Two unequal rooms joined by two doors

The hard box 0 < x < 7, 0 < y < 7 has a thin hard wall at x = 5, open for 0 < y < 4 and 5 < y < 6. Bound the lowest levels of the continuum −∇².

Bounds, including those on the lowest level's shift, are rounded outwards (lower ones down, upper ones up). Gaps, percentages and the shift come from the printed numbers.

Without the wall, the first levels are 2π²/49 = 0.4028 and 5π²/49 = 1.007. With the doors shut, the first is 74π²/1225 = 0.596205. At energy E, the mode sin qy with q = mπ/7 has κ = √(q² − E), and with unit value at the wall and zero at both ends, its slope drops there by D = κ(coth 5κ + coth 2κ).

Weinstein's method lowers the levels by relaxing ψ = 0 on the wall to the single condition ∫gψ dy = 0. Take g = 12 on (4, 4.25), 4 on (4.25, 4.75), 6 on (4.75, 5), 4 on (6, 6.25) and 1 on (6.25, 7), so that G = ∫g sin qy dy = [12 cos(4q) − 8 cos(17q/4) + 2 cos(19q/4) − 6 cos(5q) + 4 cos(6q) − 3 cos(25q/4) − cos(7q)]/q. At E = 0.502:

m | κ | D | G | G²/D ≤
1 | 0.54825i | −1.014 | 6.4096 | −40.51
2 | 0.5511 | 1.243 | −5.5049 | 24.38
3 | 1.145 | 2.314 | −0.746 | 0.25
4 | 1.64946 | 3.3034 | 4.0680 | 5.01
5 | 2.129 | 4.259 | −0.757 | 0.14
6 | 2.598 | 5.196 | −4.172 | 3.35
7 | 3.0607 | 6.121 | 4.395 | 3.16
8 | 3.520 | 7.040 | −0.432 | 0.03
9 | 3.9766 | 7.953 | −2.191 | 0.61
10 | 4.4317 | 8.863 | 1.016 | 0.12

The later terms add at most 3.27, for a total of at most −0.19. A negative total means that the constraint removes the one level below E, so λ₁ ≥ 0.502. From above, let ψ solve −∇²ψ = Eψ in each room. Across the doors it is piecewise linear, with 0 at the ends and 6 at 2, 5 at 3.5 and 1 at 5.5. Its transform is F = [11/3 sin(2q) + 28/3 sin(7q/2) − 10 sin(4q) − 2 sin(5q) + 4 sin(11q/2) − 2 sin(6q)]/q². At E = 0.511:

m | κ | D | F | F²D ≤
1 | 0.5564i | −1.206 | 12.478 | −187.7
2 | 0.5428 | 1.230 | 9.343 | 107.4
3 | 1.141 | 2.306 | 0.476 | 0.6
4 | 1.6467 | 3.298 | −3.122 | 32.2
5 | 2.127 | 4.255 | 0.182 | 0.2
6 | 2.5962 | 5.193 | 1.284 | 8.6
7 | 3.059 | 6.118 | −1.351 | 11.2
8 | 3.5185 | 7.037 | −0.237 | 0.4
9 | 3.9754 | 7.951 | 0.979 | 7.7
10 | 4.4307 | 8.861 | 0.327 | 1.0

The later terms add at most 18.1, for a total of at most −0.3. This has the sign of ∫|∇ψ|² − Eψ², so λ₁ ≤ 0.511. With several functions of each kind the sums become matrices, whose negative eigenvalues count the levels. The first row below starts afresh, with a constant g on each piece of wall and a single hat function in each door, and later rows subdivide these, most finely near the wall's tips.

functions g, ψ | λ₁ | λ₂ | λ₃ | λ₄ | λ₁'s gap/shift | time
2, 2 | 0.498 to 0.527 | 1.013 to 1.045 | 1.293 to 1.356 | 1.903 to 1.945 | 32% | 0.2 s
7, 6 | 0.5024 to 0.5086 | 1.024 to 1.037 | 1.302 to 1.317 | 1.912 to 1.938 | 6.8% | 0.2 s
14, 14 | 0.5039 to 0.5054 | 1.025 to 1.028 | 1.306 to 1.310 | 1.914 to 1.919 | 1.6% | 0.3 s
31, 31 | 0.50448 to 0.50463 | 1.025 to 1.026 | 1.307 to 1.309 | 1.915 to 1.916 | 0.16% | 0.5 s

The shift of λ₁ from the shut room is 0.09157 to 0.09173, and the table divides by the first. That is 47% of what removing the wall would give, with 71% of it open.